Bosons with pair hopping on the plaquette square lattice at filling 1/2

Each site of the infinite plaquette square lattice (disjoint 2×2 plaquettes, joined by link bonds) holds any number of bosons, n = b†b. A site has 2 plaquette bonds and 2 link bonds.
H = −Σ_plaquette K_ij − 0.1 Σ_link K_ij + Σ u_i, with K_ij = b_i†b_j + 0.2b_i†²b_j² + h.c. and u = (3/2)n(n − 1).
Bound e, the lowest energy per site at mean density ⟨n⟩ = 1/2.

Bounds and percentage ranges are rounded outwards (lower ends down, upper ends up). Gaps and other percentages come from the printed numbers.

Anderson's bound writes H as a sum of overlapping cluster Hamiltonians h, each at least its lowest level. A chemical potential handles the density: replacing u by v = u + 1.3n shifts e by 0.65. Each h conserves N = Σ n, so small N can be diagonalized (levels at or near the minimum are rounded down, to certified floors). For the tail of large N, h is bounded by a sum of one-site floors, since K_ij ≤ κ_i + κ_j with κ = 0.8n + 0.2n².
A plaquette bond has h = −K₁₂ + (5/11)(v₁ + v₂). On |1, 1⟩, |2, 0⟩ (symmetrized) it is [13/11, −2; −2, 118/55]. For N = 0…2 the lowest levels are 0, −0.4091, −0.394. For whole n the floor is (53/110)n² − (49/55)n ≥ 0.6n − 58/55 on each end, so h ≥ 0.6N − 116/55, which is at least −0.3091 from N = 3 on.
A link bond has 0.1 times the h of a plaquette bond.
So e ≥ −0.65 − 0.4091 − 0.041 ≥ −1.101.

For the star of bonds around a site, let h be 0.54u + 0.79n at the centre, plus the mean of 0.42u + 0.73n − K over its 2 plaquette neighbours, plus the mean of 0.04u + 0.05n − 0.1K over its 2 link neighbours. For N = 0…5 the lowest levels are 0, −0.17, −0.2013, −0.2011, −0.178, −0.127, and none is below −0.052 from there to N = 11. For whole n the floor is 0.59n² − 0.9n ≥ 0.1n − 0.41 on the centre, 0.215n² − 0.35n ≥ 0.1n − 0.235 on each of 2 tips and 0.02n² − 0.045n ≥ 0.1n − 0.26 on each of 2 tips, so h ≥ 0.1N − 1.4, which is at least −0.2 from N = 12 on. The stars add up to H with u replaced by u + 1.57n, so e ≥ −0.785 − 0.2013 ≥ −0.987.

Trial states bound e from above. The best Gutzwiller product of one-site states that was found has probabilities P(0), P(1), … ≈ 0.563, 0.379, 0.054, 0.004, <0.001, … with |⟨b⟩| = 0.69. From its unrounded amplitudes, on-site energy 0.2005 and hopping −1.1061 give e ≤ −0.905. Products of clusters of 2 sites, holding 1/2 of the plaquette bonds, give −0.915. Those of 4 sites, holding all the plaquette bonds, give −0.944.

In the table, a cluster's bonds first have equal weights within a class, each with its share of its ends. Then each u, n and bond gets its own weight. The chemical potential is optimized for every entry. Sectors up to the listed N are certified one by one, on symmetric states, which hold the lowest level by Perron–Frobenius. A double star is a bond and every bond that touches it. 'With all neighbours' adds every adjacent site, and all bonds among them. An asterisk means that the tail's floor is reached, so a higher N could do better. Gaps from the reweighted bounds to −0.944 are relative to T = 1.09, the size of the hopping energy in the cluster product.
clusters | sites | N ≤ | states in the largest sector | e ≥ (equal) | e ≥ (reweighted) | gap | seconds
bonds | 2, 2 | 24 | 13 | −1.101 | −1.101 | 14% | 0.2
4-rings | 4, 4, 4 | 6 | 24 | −1.013 | −1.001 | 5.2% | 0.1
stars | 5 | 11 | 448 | −0.992 | −0.987 | 3.9% | 0.7
two 4-rings on one bond | 6, 6 | 18 | 16852 | −0.997 | −0.973 | 2.7% | 14
double stars | 8, 8 | 17 | 58773 | −0.979 | −0.968* | 2.2% | 54
bonds with all neighbours | 8, 8 | 14 | 58200 | −1.000* | −0.967* | 2.1% | 55

For the bonds with all neighbours, leaving the weights of n, of u or of the bonds unoptimized gives −0.975, −0.978 or −0.977. With all weights free, also making equivalent sites agree on every P(n) up to n = 4 gives −0.966. Thus −0.966 ≤ e ≤ −0.944, and the Gutzwiller bound is too high by 3.5% to 5.6% of T.

With the hopping scaled by s, using reweighted stars:
s | e ≥ | Gutzwiller e ≤ | its largest |⟨b⟩|
1/4 | −0.210 | −0.165 | 0.59
1/2 | −0.454 | −0.382 | 0.65
3/4 | −0.715 | −0.635 | 0.68
5/4 | −1.264 | −1.186 | 0.70
As e is concave in s, the true hopping energy at s = 1 is at least (−1.264 + 0.944)/0.25 = −1.28 and at most (−0.944 + 0.454)/0.5 = −0.98.